One electron on the bare nuclei of C₂H₄N₂O₄ (SMILES O=[N+]([O-])CC[N+](=O)[O-])

The 12 nuclei of C₂H₄N₂O₄ are fixed by this idealized Z-matrix, in bohr and degrees:
O1
N2 O1 2.34
O3 N2 2.33 O1 126.2
C4 N2 2.82 O1 116.7 O3 180
C5 C4 2.85 N2 108.6 O1 −73
N6 C5 2.82 C4 108.6 N2 −73
O7 N6 2.34 C5 116.7 C4 −73
O8 N6 2.33 C5 117.1 C4 107
H9 C4 2.07 N2 106 O1 46
H10 C4 2.07 N2 108 O1 163
H11 C5 2.07 C4 114 N2 47
H12 C5 2.07 C4 111.2 N2 170
One nonrelativistic electron in ℝ³ has H = −½Δ − Σ Zᵢ/rᵢ in atomic units. We enclose the deepest levels of this ion, C₂H₄N₂O₄⁶¹⁺.

Bounds are rounded outwards (lower ones down, upper ones up). Percentages come from the printed numbers.

Near a nucleus Z, the other 11 attract by Φ + U₁ + U₂ + …, where the multipole Uₗ has the angular mean square (Mₗrˡ)²/(2l+1), so M₁ is the field. Its 1s level should be near e = −Z²/2 − Φ. Distances are shown rounded, but all sums use them unrounded.
O1: Φ = 7/2.34 + 8/4.16 + 6/4.40 + 6/5.59 + 7/7.05 + 8/8.85 + 8/7.19 + 1/4.72 + 1/6.04 + 1/5.09 + 1/7.36 ≈ 11.069, so e ≈ −43.069. The fields, 1.3 from N2, 0.46 from O3, 0.31 from C4, 0.19 from C5 and 7 more, combine to M₁ = 2.44; M₂ = 0.675 and M₃ = 0.243.
N2: Φ = 8/2.34 + 8/2.33 + 6/2.82 + 6/4.60 + 7/5.63 + 8/7.05 + 8/6.21 + 1/3.93 + 1/3.98 + 1/4.99 + 1/6.42 ≈ 14.811, so e ≈ −39.311. The fields, 1.5 from O3, 1.5 from O1, 0.75 from C4, 0.28 from C5 and 7 more, combine to M₁ = 0.644; M₂ = 0.814 and M₃ = 0.512.
O3: Φ = 8/4.16 + 7/2.33 + 6/4.40 + 6/6.15 + 7/6.21 + 8/7.19 + 8/6.55 + 1/5.82 + 1/4.56 + 1/6.82 + 1/7.98 ≈ 11.388, so e ≈ −43.388. The fields, 1.3 from N2, 0.46 from O1, 0.31 from C4, 0.19 from O8 and 7 more, combine to M₁ = 2.40; M₂ = 0.660 and M₃ = 0.247.
C4: Φ = 2×8/4.40 + 7/2.82 + 6/2.85 + 7/4.60 + 8/5.59 + 8/6.15 + 2×1/2.07 + 1/4.15 + 1/4.08 ≈ 13.929, so e ≈ −31.929. The fields, 0.88 from N2, 0.74 from C5, 0.41 from O1, 0.41 from O3 and 7 more, combine to M₁ = 1.67; M₂ = 0.272 and M₃ = 0.251.
C5: Φ = 8/5.59 + 7/4.60 + 8/6.15 + 6/2.85 + 7/2.82 + 2×8/4.40 + 1/4.07 + 1/4.15 + 2×1/2.07 ≈ 13.929, so e ≈ −31.929. The fields, 0.88 from N6, 0.74 from C4, 0.41 from O7, 0.41 from O8 and 7 more, combine to M₁ = 1.67; M₂ = 0.273 and M₃ = 0.252.
N6: Φ = 8/7.05 + 7/5.63 + 8/6.21 + 6/4.60 + 6/2.82 + 8/2.34 + 8/2.33 + 1/6.42 + 1/4.99 + 1/3.97 + 1/3.95 ≈ 14.810, so e ≈ −39.310. The fields, 1.5 from O8, 1.5 from O7, 0.75 from C5, 0.28 from C4 and 7 more, combine to M₁ = 0.644; M₂ = 0.814 and M₃ = 0.512.
O7: Φ = 8/8.85 + 7/7.05 + 8/7.19 + 6/5.59 + 6/4.40 + 7/2.34 + 8/4.16 + 1/7.36 + 1/5.09 + 1/6.03 + 1/4.75 ≈ 11.068, so e ≈ −43.068. The fields, 1.3 from N6, 0.46 from O8, 0.31 from C5, 0.19 from C4 and 7 more, combine to M₁ = 2.44; M₂ = 0.675 and M₃ = 0.244.
O8: Φ = 8/7.19 + 7/6.21 + 8/6.55 + 6/6.15 + 6/4.40 + 7/2.33 + 8/4.16 + 1/7.97 + 1/6.82 + 1/4.55 + 1/5.82 ≈ 11.389, so e ≈ −43.389. The fields, 1.3 from N6, 0.46 from O7, 0.31 from C5, 0.19 from O3 and 7 more, combine to M₁ = 2.40; M₂ = 0.660 and M₃ = 0.247.

Cutting space into disjoint balls and their exterior, with Neumann conditions, lowers every level. For a nucleus alone in a ball of radius d, the slopes of hydrogen's regular s and p solutions at Zd give floors, in units of Z²: O (d = 0.7) has its first two levels above −0.503×64 and −0.181×64; N (d = 0.8) has its first two levels above −0.503×49 and −0.181×49; C (d = 0.9) has its first two levels above −0.504×36 and −0.183×36; H (d = 0.5) has no level under −3.056. In N2's ball the others attract by at most Σ Z/(distance − 0.8) ≈ 8/1.54 + 8/1.53 + 6/2.02 + 6/3.80 + 7/4.83 + 8/6.25 + 8/5.41 + 1/3.13 + 1/3.18 + 1/4.19 + 1/5.62, which rounds up to 20.3. The exterior's potential is harmonic, so it is lowest on some ball's surface. For each ball, here are that attraction, the floors under its first two levels, and the floor under the potential on its surface.
ball | others | first | second | surface
O1, O7 | 13.6 | −45.8 | −25.2 | −25.1
N2, N6 | 20.3 | −45.0 | −29.2 | −29.1
O3, O8 | 14.0 | −46.2 | −25.6 | −25.5
C4, C5 | 18.8 | −37.0 | −25.4 | −25.5
H10 (the worst H) | 16.3 | −19.4 | – | −18.3
So at most 8 levels lie under ρ = −29.2, set by N2's second level, and the ground energy is at least −46.2, against −1922 for the united atom.

With that count, Temple's lower bound lies about σ²/(−29.2 − e) under the energy of a trial function with variance σ². A plain 1s has σ² ≈ M₁²/Z² + 9M₂²/2Z⁴ + 45M₃²/Z⁶. The factor 1 + Σ Uₗ(1/(lZ²) + r/((l+1)Z)), over l ≤ L, cancels those multipoles and gains about 9M₁²/4Z⁴ + 15M₂²/2Z⁶ + 525M₃²/8Z⁸.
O1: σ² ≈ 2.44²/64 + 0.675²/910 + 0.243²/5825 ≈ 0.094, and with every remainder bounded it is at most 0.094, costing 0.094/13.9 = 0.0068. Polarizing gains 0.0033 + 1.3×10⁻⁵ + 2.3×10⁻⁷, and leaves σ² ≤ 0.00086, 0.00011, 8.5×10⁻⁵ for L = 1, 2, 3.
N2: σ² ≈ 0.644²/49 + 0.814²/534 + 0.512²/2614 ≈ 0.0098, and with every remainder bounded it is at most 0.0099, costing 0.0099/10.1 = 0.00098. Polarizing gains 0.00039 + 4.2×10⁻⁵ + 3.0×10⁻⁶, and leaves σ² ≤ 0.0014, 0.00012, 8.8×10⁻⁶ for L = 1, 2, 3.
O3: σ² ≈ 2.40²/64 + 0.660²/910 + 0.247²/5825 ≈ 0.090, and with every remainder bounded it is at most 0.091, costing 0.091/14.2 = 0.0064. Polarizing gains 0.0032 + 1.2×10⁻⁵ + 2.4×10⁻⁷, and leaves σ² ≤ 0.00081, 9.6×10⁻⁵, 8.0×10⁻⁵ for L = 1, 2, 3.
C4: σ² ≈ 1.67²/36 + 0.272²/288 + 0.251²/1037 ≈ 0.078, and with every remainder bounded it is at most 0.079, costing 0.079/2.73 = 0.029. Polarizing gains 0.0048 + 1.2×10⁻⁵ + 2.5×10⁻⁶, and leaves σ² ≤ 0.00057, 0.00028, 0.00021 for L = 1, 2, 3.
C5: σ² ≈ 1.67²/36 + 0.273²/288 + 0.252²/1037 ≈ 0.078, and with every remainder bounded it is at most 0.079, costing 0.079/2.73 = 0.029. Polarizing gains 0.0048 + 1.2×10⁻⁵ + 2.5×10⁻⁶, and leaves σ² ≤ 0.00057, 0.00028, 0.00021 for L = 1, 2, 3.
N6: σ² ≈ 0.644²/49 + 0.814²/534 + 0.512²/2614 ≈ 0.0098, and with every remainder bounded it is at most 0.0099, costing 0.0099/10.1 = 0.00098. Polarizing gains 0.00039 + 4.2×10⁻⁵ + 3.0×10⁻⁶, and leaves σ² ≤ 0.0014, 0.00012, 8.8×10⁻⁶ for L = 1, 2, 3.
O7: σ² ≈ 2.44²/64 + 0.675²/910 + 0.244²/5825 ≈ 0.094, and with every remainder bounded it is at most 0.094, costing 0.094/13.9 = 0.0068. Polarizing gains 0.0033 + 1.3×10⁻⁵ + 2.3×10⁻⁷, and leaves σ² ≤ 0.00086, 0.00011, 8.5×10⁻⁵ for L = 1, 2, 3.
O8: σ² ≈ 2.40²/64 + 0.660²/910 + 0.247²/5825 ≈ 0.090, and with every remainder bounded it is at most 0.091, costing 0.091/14.2 = 0.0064. Polarizing gains 0.0032 + 1.2×10⁻⁵ + 2.4×10⁻⁷, and leaves σ² ≤ 0.00081, 9.6×10⁻⁵, 8.0×10⁻⁵ for L = 1, 2, 3.

Lehmann's method treats the 8 functions together: if (H−λ)(H−ρ) is negative on the span of m of them, m levels lie between λ and ρ. Terms between sites are bounded by Cauchy–Schwarz. This and Ritz's upper bounds take 1.2 s of interval arithmetic. The table has each level's enclosure without polarization, its widths before rounding as L grows, and the best enclosure.
level | near | L=0 | widths at L=1, 2, 3 | best | width/Φ
1 | O8 | [−43.3955, −43.3890] | 6×10⁻⁵, 6×10⁻⁶, 5×10⁻⁶ | [−43.392208, −43.392202] | 5×10⁻⁵%
2 | O3 | [−43.3949, −43.3884] | 6×10⁻⁵, 6×10⁻⁶, 5×10⁻⁶ | [−43.391658, −43.391652] | 5×10⁻⁵%
3 | O1 | [−43.0759, −43.0690] | 6×10⁻⁵, 7×10⁻⁶, 5×10⁻⁶ | [−43.072326, −43.072319] | 6×10⁻⁵%
4 | O7 | [−43.0746, −43.0677] | 6×10⁻⁵, 7×10⁻⁶, 5×10⁻⁶ | [−43.071016, −43.071010] | 5×10⁻⁵%
5 | N2 | [−39.31179, −39.31080] | 0.0001, 1×10⁻⁵, 9×10⁻⁷ | [−39.3112327, −39.3112317] | 7×10⁻⁶%
6 | N6 | [−39.31136, −39.31037] | 0.0001, 1×10⁻⁵, 9×10⁻⁷ | [−39.3108031, −39.3108020] | 7×10⁻⁶%
7 | C5 | [−31.959, −31.929] | 0.0005, 0.0004, 0.0004 | [−31.9347, −31.9343] | 0.003%
8 | C4 | [−31.958, −31.928] | 0.0005, 0.0004, 0.0004 | [−31.9336, −31.9332] | 0.003%

Only the rounding of the Z-matrix makes Φ differ within {O1, O7}, {N2, N6}, {O3, O8} and {C4, C5}, which symmetry would make equivalent. The O levels spread over at least 0.321, from O8 up to O7. To more digits C5's e is in [−31.9294511, −31.9294510], so level 7 lies between 0.00484 and 0.00525 below it. The balls' −46.2 was 6.5% too low.